Weighted clusters for the spin-1/2 Heisenberg model on a bond-depleted body-centred cubic lattice, J = (0.2, 0.4, 1, −1)

Spins 1/2 sit on an infinite body-centred cubic lattice with 9/20 of its bonds removed. Its 3D cell has five sites (A1, A2, B1, B2, C), and B2(−1,0,0) is B2 shifted by (−1,0,0) cells. Each cell's eleven bonds form four symmetry classes:
class 1, J₁ = 0.2: A1–B2, A1–B2(−1,0,0), A1–B2(0,1,0), A2–B1, A2–B1(1,0,0), A2–B1(0,−1,0) (making sheets)
class 2, J₂ = 0.4: A1–C, A2–C(1,1,2) (making three-site paths)
class 3, J₃ = 1: A1–B1, A2–B2 (making dimers)
class 4, J₄ = −1: B1–B2(0,1,1) (making dimers)
H = Σ J Sᵢ·Sⱼ counts each bond once, with ħ = 1. Bound the ground-state energy per site, e.

Bounds are rounded outwards (lower ones down, upper ones up). Unless stated otherwise, gaps and percentages come from the printed numbers.

Let c₁, c₂, c₃, c₄ be the means of ⟨S·S⟩ over each class. Then e = 0.24 c₁ + 0.16 c₂ + 0.4 c₃ − 0.2 c₄. Adding angular momenta shows −c₄ ≥ −1/4 on a bond, c₂ + c₃ ≥ −1 on a two-arm star (A1, B1, C) and c₁ + c₃ ≥ −1 on a two-arm star (A1, B1, B2). Multiplying by 0.2, 0.16 and 0.24 and summing gives e ≥ −0.4500.

Any state bounds e from above. These repeat a unit along the given cell vectors, perhaps with commuting or disjoint gates on top, so that interval arithmetic can evaluate them on the infinite lattice.
optimized unit | repeated by | e ≤
five unentangled spins | (1,0,0) (0,1,0) (0,0,1) | −0.25 + 10⁻⁶
five spins with 11 commuting gates exp(−iθSᶻSᶻ), one a bond, in local axes | (1,0,0) (0,1,0) (0,0,1) | −0.3369
one 10-site cluster | (1,2,0) (1,0,0) (0,1,1) | −0.3401
one 10-site cluster joined by two 4-site gates | (1,2,0) (1,0,0) (0,1,1) | −0.3420

For Anderson's cluster bound, spread one cell's total couplings, 1.2 for c₁, 0.8 for c₂, 2 for c₃ and −1 for c₄, over the matching terms in a cluster, to make an operator W. Averaged over its symmetry copies, ⟨W⟩ = 5e in the ground state, so e ≥ λ/5 for its lowest eigenvalue λ. The weights can be tuned, and other terms added with weights that cancel over equivalent places, since neither changes that average. These are six of 48 clusters tried with tuned weights, each the best trade-off of bound and simplicity in its size range, except V, picked as a weaker contrast:
I, A1 with its five neighbours and one further site: A1, B1, C, B2(0,1,1), B2, B2(−1,0,0), B2(0,1,0)
II, A1 with its five neighbours and three further sites: A1, B1, C, B2(0,1,1), A2(0,1,1), C(1,2,3), B2, B2(−1,0,0), B2(0,1,0)
III, A1 with its five neighbours and five further sites: A1, B1, C, B2(0,1,1), A2(0,1,1), B2, B2(−1,0,0), B2(0,1,0), A2, A2(−1,0,0), A2(0,1,0)
IV, B1 with its five neighbours and six further sites: B1, A1, B2(0,1,1), A2(0,1,1), C, C(1,2,3), A2, A2(−1,0,0), A2(0,1,0), B2, B2(−1,0,0), B2(0,1,0)
V, C with its two neighbours and ten further sites: C, A1, A2(−1,−1,−2), B1, B2(−1,−1,−2), B2(0,1,1), B1(−1,−2,−3), B2, B2(−1,0,0), B2(0,1,0), B1(0,−1,−2), B1(−1,−1,−2), B1(−1,−2,−2)
VI, a square with its twelve neighbours: A1, B1, A2, B2, B1(0,−1,−1), B2(0,1,1), C, C(1,1,2), B1(1,0,0), B1(0,−1,0), B2(−1,0,0), B2(0,1,0), A1(1,0,0), A1(0,−1,0), A2(−1,0,0), A2(0,1,0)

The table has certified lower bounds on e, with the number of free weights in brackets. The gap is from a row's best bound to the best trial state's energy, relative to that energy's magnitude, 0.3420.
cluster | sites | bonds by class | equal weights | tuned weights | added pair terms | added four-site terms | gap | seconds
I | 7 | 3+1+1+1 | −0.3728 | none free | none free | none free | 9.0% | <0.1
II | 9 | 3+2+2+1 | −0.3767 | −0.3677 (2) | −0.3664 (6) | −0.3664 (24) | 7.1% | 0.2
III | 11 | 6+1+5+1 | −0.4206 | −0.3648 (3) | −0.3626 (4) | none free | 6.0% | 0.4
IV | 12 | 6+2+5+1 | −0.4007 | −0.3631 (4) | −0.3611 (8) | −0.3611 (26) | 5.6% | 1
V | 13 | 6+2+2+2 | −0.3717 | none free | none free | none free | 8.7% | 0.3
VI | 16 | 10+2+6+2 | −0.4096 | −0.3638 (3) | −0.3607 (13) | not run | 5.5% | 24
On VI, tuned weights close 68% of the gap from −0.4096 and added pair terms 4.6%. The 12 sites of IV beat the 13 of V by 0.0106.

Number the sites of IV from 1 to 12. Each row's terms share its weight evenly.
for | terms | equal weight | mean in a ground state of that W | tuned weight
c₁ | 1–7, 1–8, 1–9 | 0.6 | −0.199 | 0
c₁ | 2–10, 2–11, 2–12 | 0.6 | −0.173 | 1.2
c₂ | 2–5 | 0.4 | −0.515 | 0.7
c₂ | 4–6 | 0.4 | −0.585 | 0.1
c₃ | 1–2 | 0.4 | −0.364 | 1.5
c₃ | 3–4 | 0.4 | −0.374 | 0.3
c₃ | 7–10, 8–11, 9–12 | 1.2 | −0.686 | 0.2
c₄ | 1–3 | −1 | 0.222 | −1
Equal weights let c₃ be −0.686 on 7–10 but −0.364 on the equivalent 1–2. Tuning gives these two terms the weights 0.067 and 1.5, and both means become −0.572 in a mixture of the tuned W's lowest states. For total Sᶻ = 0, 1, 2, 3, 4, W's lowest levels are −1.8158, −1.8158, −1.7796, −1.7316, −1.6745, and no other sector goes below the least of them. With these rounded weights, interval Cholesky factorization proves W ≥ −1.8159, so e ≥ −0.3632. The table's −0.3631 comes from a separate certificate, with the weights tuned to seven decimals.

That optimum still tells apart operators that the lattice makes equivalent. Added terms equalize the sets (a) and (b) in turn, each the best of up to four tried, using two of the four further free weights.
set | added terms | mean just before its turn | weight
(a) | S·S on 1–4 | −0.225 | −0.228
(a) | S·S on 2–3 | −0.185 | 0.228
(b) | S·S on 1–6 | 0.149 | −0.184
(b) | S·S on 3–5 | 0.198 | 0.184
The eight earlier weights are now −0.118, 1.318, 0.797, 0.003, 1.633, 0.129, 0.238, −1. With this rounding, W ≥ −1.8058, so e ≥ −0.3612, a gain of 0.002. With unrounded weights, the two steps bring 49% and 51% of the gain. The table's −0.3611 comes from a separate certificate, with all eight free weights tuned to seven decimals.

The best lower bound is the table's entry for VI with added pair terms, whose certificate isn't printed. So −0.3607 ≤ e ≤ −0.3420, which is 0.0920 to 0.1107 below the unentangled state's −0.25. Quantum Monte Carlo on 1080 sites at temperature 1/40 gives an uncertified −0.3502 ± 0.0001, 56% of the way from the lower bound to the upper.
uncertified mean | optimum of cluster VI | best trial state | difference × coefficient in e
c₁ | −0.1557 | −0.1189 | 0.0088
c₂ | −0.3063 | −0.3022 | 0.0007
c₃ | −0.5927 | −0.5907 | 0.0008
c₄ | 0.1863 | 0.1446 | 0.0083
The last column adds up to 0.0186, which differs from cluster VI's gap of 0.0187 owing to rounding.

Retuning cluster IV, without added terms, at other values of J₂ gives these bounds, beside its uncertified means:
J₂ | e ≥ | c₁ | c₂ | c₃ | c₄
−0.2 | −0.3401 | −0.17 | 0.14 | −0.63 | 0.16
0 | −0.3328 | −0.16 | 0.0001 | −0.66 | 0.16
0.2 | −0.3422 | −0.18 | −0.20 | −0.62 | 0.17
0.6 | −0.3913 | −0.21 | −0.39 | −0.52 | 0.19
0.8 | −0.4257 | −0.20 | −0.47 | −0.47 | 0.20
1.2 | −0.5101 | −0.17 | −0.58 | −0.37 | 0.22
Used as a trial state at another J₂, the original ground state has energy e + (0.4 c₂)(J₂ − 0.4), which can't be below that row's bound. Since e ≤ −0.3420, J₂ = 0.8 gives c₂ ≥ (−0.4257 + 0.3420)/0.16 ≥ −0.524 and J₂ = 0 gives c₂ ≤ (−0.3328 + 0.3420)/(−0.16) ≤ −0.057.